Delsarte–Yudin bounds for 160 particles on the sphere S⁹ with the Gaussian core exp(−2.5r²)

N = 160 classical particles lie on the unit sphere in ℝ¹⁰, and r is the chord between two. The energy E sums exp(−2.5r²) over all 12720 pairs, and E₀ is its minimum.

Bounds are rounded outwards (lower ones down, upper ones up). Gaps come from the printed bounds.

With t = x·y = 1 − r²/2, a pair has f(t) = exp(5t − 5). The zonal polynomials of S⁹ are P₁ = t, P₂ = (10t² − 1)/9, P₃ = (4t³ − t)/3, P₄ = (56t⁴ − 24t² + 1)/33, P₅ = (224t⁵ − 140t³ + 15t)/99, P₆ = (1344t⁶ − 1120t⁴ + 210t² − 5)/429, … By the addition theorem, each structure factor S_k = 1 + (1/80) Σ_pairs P_k(t) is a sum of squares. For h = Σ c_k P_k,
E = 12800 c₀ − 80 h(1) + Σ_pairs (f − h) + 80 Σ_(k≥1) c_k S_k,
so E₀ ≥ 12800 c₀ − 80 h(1) if h ≤ f and c₁, c₂, … ≥ 0.

Where should h touch f? The uniform moments are ⟨t^j⟩ = 0, 1/10, 0, 1/40, 0, 1/112, … If S₁ to S_m vanished, a particle's 159 partners would have Σ t^j = 160⟨t^j⟩ − 1 = −1, 15, −1, 3, −1, 3/7, … up to j = m. Rule m, the Gauss or Radau quadrature for these sums, puts w partners at each root t of a polynomial. As f's derivatives are nonnegative, its Hermite interpolant there is an h ≤ f. Each has c_k ≥ 0, and proves E₀ ≥ 80 Σ w f. The last column is the rule's own 1 + Σ w P_(m+1)(t), which no real configuration can make negative. All entries are calculated from the unrounded t and w.
m | polynomial | t (w) | f(t) | lower bound | S_(m+1)
1 | 159t + 1 | −0.006 (159) | 0.006529 | 83 | −17
2 | (t + 1)(79t − 7) | −1 (13.86), 0.089 (145.14) | 4.540×10⁻⁵, 0.01049 | 121.8 | −17
3 | 149t² + 9t − 14 | −0.338 (73.33), 0.278 (85.67) | 0.001242, 0.02703 | 192.5 | −2.6
4 | (t + 1)(84t² − 5t − 7) | −1 (1.85), −0.260 (85.16), 0.320 (71.99) | 4.540×10⁻⁵, 0.001832, 0.03337 | 204.65 | −1.6
5 | 76t³ + 36t² − 13t − 3 | −0.644 (11.71), −0.177 (85.12), 0.347 (62.17) | 0.0002691, 0.002786, 0.03820 | 209.22 | 1.6
At m = 6, the rule has a root outside (−1, 1). Rule 5 has S₇ = 2.2, S₈ = 0.49, S₉ = 0.33, S₁₀ = 1.3, S₁₁ = 1.2, and nothing negative up to k = 20, so by duality those degrees add nothing.

For an explicit h of degree 5, round the nodes to −0.6, −0.6, −0.2, −0.2, 0.3, 0.3 (doubled where h is tangent). Calculated unrounded and shown to 6 decimals, f's divided differences are
order 0: 0.000335, 0.000335, 0.002479, 0.002479, 0.030197, 0.030197
order 1: 0.001677, 0.005358, 0.012394, 0.055437, 0.150987
order 2: 0.009202, 0.017589, 0.086087, 0.191099
order 3: 0.020966, 0.076109, 0.210025
order 4: 0.06127, 0.148795
order 5: 0.09725
h = 0.000335 + 0.001677(t + 0.6) + 0.009202(t + 0.6)² + 0.020966(t + 0.6)²(t + 0.2) + 0.06127(t + 0.6)²(t + 0.2)² + 0.09725(t + 0.6)²(t + 0.2)²(t − 0.3)
= 0.006626 + 0.032862t + 0.08547t² + 0.157898t³ + 0.187695t⁴ + 0.09725t⁵
= 0.019866 + 0.08102 P₁ + 0.14932 P₂ + 0.16401 P₃ + 0.110606 P₄ + 0.042981 P₅.
Here f − h = (t + 0.6)²(t + 0.2)²(t − 0.3)² f⁽⁶⁾(ξ)/720 ≥ 0, h(1) = 0.567803 and E₀ ≥ 208.8.

The best of 184 numerical descents has, numerically, 80 kinds of site, with t from −1 to 0.519. Its verified energy gives 209.22 ≤ E₀ ≤ 211.73. Random positions average 268.99, so the correlation energy (the amount that the upper bound saves) is 57.26. Relative to the correlation energy, the gap is 225% at degree 1, 157% at 2, 34% at 3, 12% at 4 and 4.4% at 5.

Of the remaining gap of 2.51, Σ (f − h) supplies 98.5% (all shares are uncertified, and from unrounded values). Here the trial's pairs are assigned to the relaxed optimum's nearest shell in t:
r | partners, relaxed | partners, trial | share of gap
1.143 | 62.2 | 65.68 | 45.7%
1.534 | 85.1 | 79.15 | 21.8%
1.813 | 11.7 | 14.18 | 31.0%
The S_k supply 1.5%. Forbidding P_k at degree 5 adds the last column to the relative gap. A 0 means zero within the solvers' tolerance.
k | c_k | relaxed S_k | trial S_k | share of gap | loss
1 | 0.0825 | 0 | 0 | 0% | 345%
2 | 0.154 | 0 | 9.8×10⁻⁵ | under 0.1% | 220%
3 | 0.172 | 0 | 0 | 0% | 137%
4 | 0.120 | 0 | 0.0039 | 1.5% | 29%
5 | 0.0471 | 0 | 0 | 0% | 8.0%

No slack term can exceed the gap, so a ground state has S₁ ≤ 2.51/(80c₁) ≤ 0.39, or |Σx| ≤ 7.9.